Weighted cluster bounds for the Kondo–Hubbard model on the distorted diamond chain at n = 5/6

Spin-½ electrons move on an infinite one-dimensional lattice with sites A, B and C in each cell. Each site i also has a localized spin ½, labelled i′. Each cell's bonds, with the far end's cell offset in brackets, are of two types:
  α (strong sides): A–B, C–A(1), with t = 1
  β (weak sides): A–C, B–A(1), with t = 0.3
Coordination numbers are 4 for A, and 2 for B and C.

  H = −Σ_bonds t T_ij + Σ_sites [U d_i + J_K S_i·S_i′],

with T_ij = Σ_σ (c†_iσ c_jσ + h.c.), n_i = n_i↑ + n_i↓, d_i = n_i↑ n_i↓ and S_i the spin at i. Here U = 4 and J_K = −8. There are n = 5/6 electrons per site, or 5/2 per cell, and e is the ground-state energy per site. How well do clusters of 2 to 5 sites, and stars, bound e from below?

Bounds are rounded outwards (lower ones down, upper ones up), and levels are rounded down unless marked “about”. Unless stated otherwise, gaps and percentages come from the printed numbers.

Single bonds. Sharing each site's terms equally among its bonds writes H − μ Σ n_i, with μ = −1.5, as a sum of two-site operators h.
  α, 2 per cell (1 = A, 2 = B): h = −T_12 − 2 S_1·S_1′ + d_1 − 4 S_2·S_2′ + 2 d_2 + 0.375 n_1 + 0.75 n_2. With N = 0 to 4 electrons the lowest levels are 0, −0.1875 − 0.0625√257 ≥ −1.1895, −1.2297, 2.4375 − 0.0625√481 ≥ 1.0667 and 5.25.
  β, 2 per cell (1 = A, 2 = C): h = −0.3 T_12 − 2 S_1·S_1′ + d_1 − 4 S_2·S_2′ + 2 d_2 + 0.375 n_1 + 0.75 n_2. The levels are 0, −0.1875 − 0.0125√601 ≥ −0.4940, −0.4703, 2.4375 − 0.0375√689 ≥ 1.4531 and 5.25.
A cell has ⟨Σ n_i⟩ = 2.5, so e ≥ [2 × (−1.2297) + 2 × (−0.494) − 1.5 × 2.5]/3 ≥ −2.3992.

Stars. Give each site its own terms, with μ = −1, and half of each of its bonds. Its neighbours then enter through a single orbital 2, with hopping ½√(Σt²).
  A: Σt² = 2 × 1² + 2 × 0.3², so h = −√0.545 T_12 − 8 S_1·S_1′ + 4 d_1 + n_1, with lowest levels 0, −0.5 − 0.05√318 ≥ −1.3917, −1.6251, −1.0771 and 6 for N = 0 to 4.
  B and C: Σt² = 1² + 0.3², so h = −√0.2725 T_12 − 8 S_1·S_1′ + 4 d_1 + n_1, with lowest levels 0, −0.5 − 0.05√209 ≥ −1.2229, −1.3610, −1.0388 and 6 for N = 0 to 4.
So e ≥ [−1.6251 + 2 × (−1.3610) − 1 × 2.5]/3 ≥ −2.2824.

Upper bounds come from trial states. Uncorrelated sites, filled at random so as to minimize just the on-site terms, have energy −5/3. A Fermi sea among frozen local spins in a doubled cell (a net spin of 0.57 per site, densities that differ by up to 0.50 on equivalent sites) gives e ≤ −1.9990. Matrix-product states of bond dimension 16, 40 and 100 give e ≤ −2.0275, −2.0305 and −2.0309. A gap is the distance from a lower bound to −2.0309, relative to the energy −5/3 + 2.0309 ≈ 0.3642 gained over the uncorrelated sites.

Anderson's clusters. Averaging a ground state over the lattice's symmetries keeps its energy and gives equivalent terms equal means. The equivalent sites are B ~ C. So if a cluster operator h has the same total coefficient, for each type of term, as one cell of H − μ Σ n_i, then 3e − 2.5μ = ⟨h⟩, which is at least the lowest level λ of h over all sectors of particle number and Sᶻ. Each bound has its own best μ, and a cluster's means refer to a mixture of the lowest states of h with the right density. The table gives the lower bound on e when each total is shared equally, and when the shares are optimized. Sites are named by position, so B1 is site B of cell 1.
row | sites | shape | bonds | largest sector | equal weights | optimized | gap | seconds
(a) | A0 B0 C0 | path | 1α 1β | 56 | −2.2570 | −2.2003 | 47% | <0.1
(b) | A0 B0 A1 | path | 1α 1β | 56 | −2.2449 | −2.1888 | 43% | <0.1
(c) | A0 B0 C0 A1 | 4-ring | 2α 2β | 346 | −2.1365 | −2.1365 | 29% | 0.1
(d) | A0 B0 C0 A1 B1 | 4-ring, one dangling site | 3α 2β | 2252 | −2.0878 | −2.0610 | 8.3% | 9

Number the sites as listed, from 1. Row (a) has bonds α 12, β 13. Its optimized weights, at μ = −1.13, round to
  h = −2 T_12 − 0.6 T_13 − 8 S_1·S_1′ − 13.58 S_2·S_2′ − 2.42 S_3·S_3′ + 4 d_1 + 7 d_2 + d_3 + 1.13 n_1 + 1.93 n_2 + 0.33 n_3.
With 0, 1, 2, … electrons the lowest levels are about 0.00, −3.24, −3.777, −3.774, −1.79, 5.77, 18.78. The proved minimum gives e ≥ [−3.7773 − 1.13 × 2.5]/3 ≥ −2.2008. A separate certificate, not shown, has less rounded coefficients, and its own minimum over all particle numbers gives −2.2003.

Row (b) has bonds α 12, β 23. In its certificate, at μ = −1.17, h is the sum over rows of the coefficient times the average of the operators.
operators | equal share | mean at equal shares (uncertified) | optimized coefficient, rounded
S_i·S_i′ on A, total −8:
  S_1·S_1′ | 1/2 | 0.17 | −6.94
  S_3·S_3′ | 1/2 | 0.23 | −1.06
d_i on A, total 4:
  d_1 | 1/2 | 0.09 | 3.96
  d_3 | 1/2 | 0.01 | 0.04
n_i on A, total 1.17:
  n_1 | 1/2 | 0.87 | 1.01
  n_3 | 1/2 | 0.94 | 0.16
The terms that leave no choice add −2 T_12 − 0.6 T_23 − 16 S_2·S_2′ + 8 d_2 + 2.34 n_2.
The levels are about 0.00, −3.32, −3.641, −3.641, −3.08, 4.16, 19.02. The proved minimum gives e ≥ [−3.6415 − 1.17 × 2.5]/3 ≥ −2.1889. A separate certificate with less rounded coefficients gives −2.1888. Equal weights let ⟨d_1⟩ exceed ⟨d_3⟩ by 0.08, and the optimum brings both to about 0.04.

Reweighting (b) gains 0.0561, or 26% of its gap at equal weights. By the unrounded bounds of separate runs, reweighting only d_i gives 69% of that gain, only S_i·S_i′ gives 19% and only n_i gives 2%. Reweighting all but d_i gives 78%, all but S_i·S_i′ gives 97% and all but n_i gives 99%.

The gap 0.1579 of (b) splits among the terms of H by the difference of their uncertified means:
term | coefficient per site | mean in the bound | in the best trial state | part of the gap
T_ij on α bonds | −2/3 | 0.9121 | 0.6799 | 0.155
T_ij on β bonds | −0.2 | 0.5999 | 0.1913 | 0.082
S_i·S_i′ on A | −8/3 | 0.1897 | 0.1814 | 0.022
d_i on A | 4/3 | 0.0398 | 0.0234 | −0.022
S_i·S_i′ on B and C | −16/3 | 0.1974 | 0.2091 | −0.062
d_i on B and C | 8/3 | 0.0169 | 0.0105 | −0.017

Result: −2.0610 ≤ e ≤ −2.0309, a gap of 8.3%. The lower bound comes from row (d), by a separate certificate that is not shown. The best mean-field energy found, −1.9990, is too high by 0.0319 to 0.0620.